Beyond T2 with three-electron density matrices: mercaptoacetylene (HCCSH) with C1–C2 at 1.5 Å, (6e, 6o)

The model geometry is planar Cs, with these bond lengths in Å: C1–C2 1.21; C2–S 1.69; C1–H1 1.07; S–H2 1.34. Angles: C2–C1–H1 180°, C1–C2–S 180°, H2–S–C2 99°. From there C1–C2 is set to 1.5 Å, the pieces moving rigidly. H is the Coulomb Hamiltonian of 6 electrons in the 6 natural orbitals of a ¹A′ CASSCF/cc-pVDZ solution, with 12 inner orbitals (10 a′, 2 a″) kept full. This finite model is defined by its integrals in double precision, and its lower bounds say nothing about the continuum.

Orbitals (Cs labels; main atomic weights):
1 (a′): σ(C1–C2); C1 2p 29%, C2 2p 26%, C2 2s 24%
2 (a″): π(C1–C2); C1 2p 54%, C2 2p 44%
3 (a′): in-plane π(C1–C2); C2 2p 51%, C1 2p 47%
4 (a′): in-plane π*(C1–C2); C1 2p 53%, C2 2p 45%
5 (a″): π*(C1–C2); C2 2p 50%, C1 2p 46%
6 (a′): σ*(C1–C2); C2 2s 33%, C1 2s 31%, C1 2p 17%

The determinant Φ with occupations |222000⟩ lies at −474.2247 hartree. E is H's lowest singlet eigenvalue, in millihartree (mEh) from there, and −E will be called the correlation energy. How much of the gap that the two-electron conditions leave do the four three-electron conditions close, and which of them matter?

Energy bounds are rounded outwards (lower ones down, upper ones up). The gaps and percentages that follow come from the printed numbers, except the last sentence's shares, which are rounded to add up to 100%.

⟨H⟩ is linear in the one- and two-electron density matrices (the moments), so its minimum under conditions that every state obeys is a lower bound, here certified in interval arithmetic. The minimizing moments are called the optimum. With annihilators a, occupations n = a†a and their total N, ⟨B†B⟩ ≥ 0 for any linear combination B of monomials aa (D), a†a† (Q) or a†a (G). For aaa (T1) or a†aa (T2), the three-electron terms cancel in ⟨B†B + BB†⟩ ≥ 0. The moments are spin-invariant, and obey the sum rules ⟨X(N − 6)⟩ = ⟨XS_z⟩ = 0 for X = 1 or a†a.

Full CI (95 ¹A′ functions) gives a state Ψ with the leading weights |222000⟩ 0.863, |220200⟩ 0.034, |211110⟩ 0.031, |202020⟩ 0.030, |121101⟩ 0.012, |112011⟩ 0.012. Ψ proves E ≤ −152.3260 and is numerically exact, so a lower bound's gap to that is its own slack. With two-electron moments alone:
conditions | E ≥ | gap | gap over −E | seconds
DQG | −161.80 | 9.474 | 6.2% | 0.2
DQG+T1 | −158.06 | 5.734 | 3.8% | 0.3
DQG+T1+T2 | −154.125 | 1.799 | 1.2% | 1.3

T1 and T2 each ask only that a sum of two squares be positive. With three-electron moments as further unknowns, each square can be held positive alone: ⟨B†B⟩ ≥ 0 for B of type aaa (D3) and a†a†a† (Q3), which add up to T1, and a†aa (E3) and a†a†a (F3), which add up to T2. The sum rules, now also with X = a†a†aa, tie the 20 electron triples to the 15 pairs. The unknowns grow from 204 to 1,579, and the new conditions are matrices of these sizes, by spatial symmetry.
operators | a′ | a″
D3, Q3, spin 1/2 | 36 | 34
D3, Q3, spin 3/2 | 8 | 12
E3, F3, spin 1/2 | 112 | 104
E3, F3, spin 3/2 | 44 | 46

Each line below adds some of them to DQG+T1+T2. An eigenvalue is the least value of a condition's mean square over B with coefficients of norm 1, and the last column has those below −10⁻⁵ of the conditions left out, at the optimum found. That optimum is uncertified. Its three-electron moments do not enter ⟨H⟩ and need not be unique, so one violated inequality can sometimes be mended at no cost, even where the whole condition cannot.
added | E ≥ | gap over −E | share of the DQG+T1+T2 gap closed | seconds | eigenvalues
D3 and Q3 | −154.125 | 1.2% | 0% | 8.1 | E3 −0.013, F3 −0.014
E3 | −152.5205 | 0.13% | 89% | 9.3 | D3 −0.00002, Q3 −0.00026, F3 −0.00043
F3 | −152.526 | 0.13% | 89% | 6.1 | D3 −0.00037, Q3 −0.00003, E3 −0.00067
E3 and F3 | −152.4352 | 0.072% | 94% | 6.6 | –
all four | −152.4351 | 0.072% | 94% | 11 | –

With D3 and Q3, the optimum violates F3, for example on orbitals 1 [σ(C1–C2)], 2 [π(C1–C2)], 3 [in-plane π(C1–C2)], 4 [in-plane π*(C1–C2)], 5 [π*(C1–C2)] and 6 [σ*(C1–C2)]. Take B₁ = a†₂↑a†₃↑a₆↓, B₂ = a†₁↑a†₃↑a₅↓ and B₃ = a†₁↑a†₂↑a₄↓.
rounded mean of | Ψ | optimum
B₁†B₁ = (1−n₂↑)(1−n₃↑)n₆↓ = n₆↓ − n₂↑n₆↓ − n₃↑n₆↓ + n₂↑n₃↑n₆↓ | 0.00146 | 0.00054
B₂†B₂ = (1−n₁↑)(1−n₃↑)n₅↓ | 0.00108 | 0.00051
B₃†B₃ = (1−n₁↑)(1−n₂↑)n₄↓ | 0.00105 | 0.00050
B₁†B₂ = −(1−n₃↑)a†₁↑a†₆↓a₅↓a₂↑ | 0.00027 | 0.00048
B₁†B₃ = (1−n₂↑)a†₁↑a†₆↓a₄↓a₃↑ | 0.00024 | 0.00044
B₂†B₃ = −(1−n₁↑)a†₂↑a†₅↓a₄↓a₃↑ | −0.00005 | −0.00042
For B = B₁ − B₂ − B₃, the last column gives ⟨B†B⟩ = 0.00054 + 0.00051 + 0.00050 − 2×0.00048 − 2×0.00044 − 2×0.00042 = −0.00113, against 0.00247 in Ψ. T2 lets this pass, because the optimum's ⟨BB†⟩ is about 2.6, which makes up for it. Imposing this 3×3 block alone gains next to nothing.

With E3, the optimum violates F3, for example on orbitals 1 [σ(C1–C2)], 4 [in-plane π*(C1–C2)], 5 [π*(C1–C2)] and 6 [σ*(C1–C2)]. Take B₁ = n₁↑a†₄↑, B₂ = a†₆↑a†₆↓a₄↓, B₃ = n₅↓a†₄↑ and B₄ = a†₁↑a†₁↓a₄↓.
rounded mean of | Ψ | optimum
B₁†B₁ = n₁↑(1−n₄↑) = n₁↑ − n₁↑n₄↑ | 0.919820 | 0.919472
B₂†B₂ = n₄↓(1−n₆↑)(1−n₆↓) | 0.054303 | 0.054482
B₃†B₃ = (1−n₄↑)n₅↓ | 0.040050 | 0.040053
B₄†B₄ = (1−n₁↑)(1−n₁↓)n₄↓ | 0.001144 | 0.001133
B₁†B₂ = −n₁↑a†₆↑a†₆↓a₄↓a₄↑ | −0.006471 | −0.006495
B₁†B₃ = n₁↑(1−n₄↑)n₅↓ | 0.034851 | 0.034797
B₁†B₄ = −a†₁↑a₄↑a₁↑a†₁↑a†₁↓a₄↓ = −a†₁↑a†₁↓a₄↓a₄↑ | 0.014497 | 0.014747
B₂†B₃ = −n₅↓a†₄↑a†₄↓a₆↓a₆↑ | −0.000534 | −0.000548
B₂†B₄ = n₄↓a†₁↑a†₁↓a₆↓a₆↑ | −0.006957 | −0.007094
B₃†B₄ = −n₅↓a†₁↑a†₁↓a₄↓a₄↑ | 0.000725 | 0.000995
For B = B₁ − 9B₂ + B₃ − 68B₄, the last column gives ⟨B†B⟩ = 0.919472 + 81×0.054482 + 0.040053 + 4624×0.001133 + 18×0.006495 + 2×0.034797 − 136×0.014747 + 18×0.000548 − 1224×0.007094 − 136×0.000995 = −0.016041, against 0.258501 in Ψ. T2 lets this pass, because the optimum's ⟨BB†⟩ is about 4129, which makes up for it. Imposing this 4×4 block alone gains next to nothing.

The optima can be compared with Ψ. In this selection, n with no arrow counts both spins, and S is an orbital's spin.
rounded mean of | Ψ | all four | DQG+T1+T2 | DQG
n₁ | 1.959 | 1.959 | 1.958 | 1.952
n₂ | 1.878 | 1.877 | 1.873 | 1.863
n₃ | 1.871 | 1.870 | 1.867 | 1.854
n₄ | 0.128 | 0.129 | 0.132 | 0.145
n₅ | 0.120 | 0.121 | 0.125 | 0.135
n₆ | 0.044 | 0.044 | 0.045 | 0.051
a†₄↑a†₄↓a₃↓a₃↑ | −0.189 | −0.189 | −0.191 | −0.198
a†₅↑a†₅↓a₂↓a₂↑ | −0.180 | −0.181 | −0.182 | −0.187
a†₆↑a†₆↓a₁↓a₁↑ | −0.075 | −0.075 | −0.075 | −0.079
S₂·S₃ | −0.018 | −0.018 | −0.021 | −0.024
S₂·S₅ | −0.017 | −0.017 | −0.017 | −0.017

So −152.4351 ≤ E ≤ −152.3260. The three-electron conditions divide the gap by about 1.799/0.1091 = 16, for 8.5 times the run time. What is left is the sum of the certificate's squares in Ψ. In the one found, before rounding, E3 holds 55% and F3 holds 45%.